Anharmonic zero-point energy of trifluoroborane

In dimensionless normal coordinates q ∈ ℝ⁶, without rotational and Coriolis terms, model trifluoroborane (SMILES FB(F)F) by H = Σωᵢ(pᵢ² + qᵢ²)/2 + V₃ + V₄ + 0.03Σqᵢ⁶, with pᵢ = −i∂ᵢ. In cm⁻¹, ω₁ = 1450 (B–F stretch), ω₂ = 1450 (B–F stretch), ω₃ = 885 (B–F stretch), ω₄ = 682 (bend), ω₅ = 472 (bend) and ω₆ = 472 (bend), and

V₃ = −49q₁³ − 117(q₁²q₃ + q₂²q₃) + 148q₁q₂² + 43(q₁q₃q₅ + q₂q₃q₆) − 9.3q₁q₅² + 9.3q₁q₆² + 19q₂q₅q₆ − 24q₃³ + 37q₃q₄² − 4.3q₅³ + 13q₅q₆²,
V₄ = 4.1(q₁⁴ + q₂⁴) + 8.1q₁³q₃ + 8.2q₁²q₂² + 8.6(q₁²q₃² + q₂²q₃²) − 11(q₁²q₄² + q₂²q₄²) − 0.46(q₁²q₅² + q₂²q₆²) − 6.6(q₁²q₆² + q₂²q₅²) − 24q₁q₂²q₃ + 1.2(q₃⁴ + q₄⁴) − 4.8q₃²q₄² + 0.74(q₄²q₅² + q₄²q₆²) + 0.32(q₅⁴ + q₆⁴) + 0.64q₅²q₆².

These are the leading terms, rounded, of a fit to B3LYP/def2-TZVPP gradients (dropping the other terms can break the symmetry), and the sextic wall is added by hand. Bound the lowest eigenvalue E. All claims are about this model, not about experiment.

Bounds, including any figure marked "at least", are rounded outwards (lower ones down, upper ones up), and the threshold for t is rounded up. Widths and percentages come from the printed numbers.

The wall is needed. Without it, the potential along q = t(1, 0, 0, 1, 0, 0) is 1066t² − 49t³ − 5.7t⁴, negative beyond t = 10.1, so a wave packet moved out there has arbitrarily low energy.

The harmonic ground state has energy 2705.5, plus ¾(8.2 + 2.4 + 0.64) + ¼(8.2 + 17.2 − 22 − 0.92 − 13.2 − 4.8 + 1.48 + 0.64) = 5.08 from V₄ and 0.3375 from the wall. So E ≤ 2710.9175. At second order, V₃'s mean slopes lower this by 0.5²/2900 + 134.5²/1770 + 0.05²/944 = 10.22, and its three-quantum states by 4.04 (1.26 from q₁q₂²). The result, 2696.66, is no bound.

For polynomials Wᵢ(q), ‖(∂ᵢ + Wᵢ)ψ‖² ≥ 0 says that pᵢ² ≥ ∂ᵢWᵢ − Wᵢ². So E ≥ L if the potential plus Σωᵢ(∂ᵢWᵢ − Wᵢ²)/2 − L is a sum of squares. A semidefinite program finds W and Gram matrices of sizes 36, 26, 14 and 8, which are then made exact and checked. The slack is the distance from L to the best upper bound, 2696.91, relative to the 14.0 by which the harmonic state lies above that.

terms in Wᵢ | coefficients | L | slack | time
linear | 17 | 1186.2 | 10800% | 700 ms
linear, and qᵢ², qᵢ³ | 26 | 2340.9 | 2540% | 500 ms
any quadratic (without qᵢ³) | 62 | 1975.0 | 5160% | 800 ms
cubic in qᵢ and one other mode | 102 | 2646.4 | 361% | 800 ms
any cubic | 174 | 2694.1 | 20% | 1.4 s

Ritz's method gives E ≤ 2700.84 with up to 2 quanta (28 states), 2696.92 with up to 4 quanta (210 states) and 2696.91 with up to 6 quanta (924 states). Up to 10 quanta change none of these digits.

The last certificate's largest terms are

W₁ ≈ 0.999q₁ − 0.066q₁q₃ − 0.034q₁² + 0.023q₂²
W₂ ≈ q₂ + 0.077q₁q₂ − 0.068q₂q₃ + 0.008q₃q₆
W₃ ≈ 0.998q₃ − 0.125 − 0.027q₃² − 0.023q₁²
W₄ ≈ 0.994q₄ + 0.033q₃q₄ − 0.008q₁²q₄ − 0.006q₂²q₄
W₅ ≈ 0.998q₅ + 0.051q₁q₃ − 0.014q₂² − 0.01q₁q₅
W₆ ≈ 0.999q₆ + 0.05q₂q₃ − 0.027q₁q₂ + 0.02q₅q₆

To first order, 148q₁q₂² calls for 2·148/4350 = 0.068 as the coefficient of q₁q₂ in W₂; the optimum has 0.077. The dual program is a relaxation: it minimizes the energy over moments of q that obey just these inequalities. The next table gives the fall in L when one Wᵢ alone is kept linear, and uncertified moments for linear W / cubic W / the best Ritz state.

mode | loss | ⟨q⟩ | ⟨q²⟩ | ⟨q⁴⟩
1 (1450) | 140 | −0.033 / −0.0004 / −0.0004 | 1.146 / 0.507 / 0.506 | 81.35 / 0.61 / 0.77
2 (1450) | 270 | 0 | 1.419 / 0.507 / 0.506 | 148.87 / 0.62 / 0.77
3 (885) | 35 | 0.030 / 0.152 / 0.151 | 0.845 / 0.529 / 0.527 | 68.02 / 0.74 / 0.84
4 (682) | 55 | 0 | 1.835 / 0.504 / 0.503 | 206.49 / 0.79 / 0.76
5 (472) | 4.1 | −0.064 / −0.0001 / −0.0001 | 1.050 / 0.502 / 0.502 | 73.11 / 0.76 / 0.76
6 (472) | 0.27 | 0 | 1.106 / 0.502 / 0.502 | 73.42 / 0.76 / 0.76

Of the first row's slack, the second row (one-mode terms) removes 76%, and the fourth (those and pairs of modes) 97%. For this model of trifluoroborane, 2694.1 ≤ E ≤ 2696.91, a width of 0.10% of E. The harmonic value 2705.5 is too high by at least 8.5, and the second-order one is not excluded. With the wall raised from 0.03, the same methods give [2695.8, 2697.7] (width 1.9) at 0.09 and [2698.0, 2700.1] (width 2.1) at 0.3.

Gaps and ratios use the printed bounds unless stated. Intermediate decimals and uncertified values are each rounded from full precision. The final lower bound is the row 'any cubic', and needs its whole certificate, not just the terms printed.